Young-diagram inequalities for an SU(3) branched chain with five sites and two pendant sites per cell

For each n ∈ ℤ, the sites aₙ, bₙ, cₙ, dₙ and fₙ have three states (colours), P swaps two sites, and

H = Σₙ [P(aₙ, bₙ) + P(cₙ, dₙ) + P(aₙ, cₙ) + P(cₙ, fₙ) + P(fₙ, aₙ₊₁)].

Bound the ground-state energy per cell, e, in exact rationals.

Bounds and percentage ranges are rounded outwards (lower ends down, upper ends up), but values after ≈ are rounded to the nearest. The gap and percentages come from the printed bounds.

Averaged over n, let x = ⟨P(aₙ, bₙ) + P(cₙ, dₙ)⟩/2, y = ⟨P(aₙ, cₙ)⟩ and z = ⟨P(cₙ, fₙ) + P(fₙ, aₙ₊₁)⟩/2, so that e = 2x + y + 2z. A block here is two groups of sites, with one coupling inside each and one between them. The sum P(A) of all swaps in a group equals Σ(column − row) over the boxes of its Young diagram, which has at most three rows and is written by row lengths. The swaps across are P(A; B) = P(A ∪ B) − P(A) − P(B), and α⊗β → γ gives the diagrams of A, B and A ∪ B. A block's lowest level, averaged over its images under the lattice's symmetries, is a linear inequality on the means, and a linear program combines these.

Single bonds give x ≥ −1, y ≥ −1 and z ≥ −1, so e ≥ −2 − 1 − 2 = −5. Such blocks of three gain nothing in x, y and z alone.

Blocks of four sites:
- P(f₁, b₂, c₂; a₂) is least for [21]⊗[1] → [211], at −2 − 0 = −2, so x + y + z ≥ −2 (the last optimum had −3).
Then e = x + (x + y + z) + z ≥ −1 − 2 − 1 = −4. An optimal point is x = −1, y = 0, z = −1. Such blocks of five or six gain nothing in x, y and z alone.

Bring in the uncoupled p = ⟨P(dₙ, fₙ) + P(fₙ, bₙ₊₁)⟩/2, which must cancel in the end:
- 2P(d₁, f₁; c₁) − P(d₁, f₁) is least for [11]⊗[1] → [111], at 2(−3 + 1) − (−1) = −3, tied with [2]⊗[1] → [21], so 2x + 2z − p ≥ −3.
- P(c₁, d₁, a₂, b₂; f₁) is least for [22]⊗[1] → [221], at −2 − 0 = −2, tied with [31]⊗[1] → [311], so z + p ≥ −1.
Then e = (1/3)x + (x + y + z) + (1/3)(2x + 2z − p) + (1/3)(z + p) ≥ −1/3 − 2 − 1 − 1/3 = −11/3 ≈ −3.6667. An optimal point is x = −1, y = −1/3, z = −2/3, p = −1/3.

All two-group blocks of up to six among seven consecutive sites (ordered a₁, b₁, c₁, d₁, f₁, a₂, …), with 19 unknowns, give e ≥ −43/12 ≈ −3.5833 from 7 inequalities, a separate certificate that is not printed. The uncoupled p was picked with hindsight, by trying subsets of the means in this program's certificate.

From above, take products of antisymmetrized blocks. A swap is −1 inside one, and between blocks its mean is the chance of equal colours. Periods of 1 and 2 cells were searched.
- Single sites, repeated every cell: give colour 1 to a₁, d₁, colour 2 to b₁, c₁ and colour 3 to f₁. Then x = 0, y = 0 and z = 0, so e ≤ 0.
- Pairs, repeated every two cells: antisymmetrize a₁b₁ in colours {1, 2}, c₁d₁ in colours {1, 3}, a₂b₂ in colours {1, 3} and c₂d₂ in colours {1, 2}; give colour 2 to f₁ and colour 3 to f₂. Then x = −1, y = 1/4 and z = 0, so e ≤ −7/4 = −1.75.
- Up to three sites, repeated every two cells: antisymmetrize a₁b₁ in colours {1, 2}, c₁d₁ in colours {1, 3}, f₁a₂b₂ in a singlet and c₂d₂f₂ in a singlet. Then x = −1, y = (1/4 + 1/3)/2 = 7/24 and z = (−2×1 + 2×1/3)/4 = −1/3, so e ≤ −19/8 = −2.375.

Numerically, weighted clusters of 9 sites certify e ≥ −3.259 (0.4 s for the best cluster tried), and a matrix-product state of bond dimension 32 certifies e ≤ −3.130 (2 s). The gap between the rational bounds −43/12 (from all two-group blocks) and −19/8 is 1.21, about 25% of the best upper bound's depth below the infinite-temperature energy of 5/3. By the numerical bounds, the rational lower bound's own error is 26 to 38% of that gap.

The matrix-product state has x = −0.875, y = −0.202, z = −0.589 and p = −0.288 (uncertified). Its excess over −11/3 is the sum of each inequality's slack times its multiplier:

inequality | slack | multiplier | product
x ≥ −1 | 0.125 | 1/3 | 0.042
x + y + z ≥ −2 | 0.334 | 1 | 0.334
2x + 2z − p ≥ −3 | 0.360 | 1/3 | 0.120
z + p ≥ −1 | 0.123 | 1/3 | 0.041

These products, from the rounded means, add up to 0.537.

With coupling J on the z bonds, e = 2x + y + 2Jz. Leaving out the uncoupled pairs, the inequalities above give:

J | optimal x, y, z | e ≥
0 to 1/2 | −1, −1, 0 | −3
1/2 to 4 | −1, 0, −1 | −2 − 2J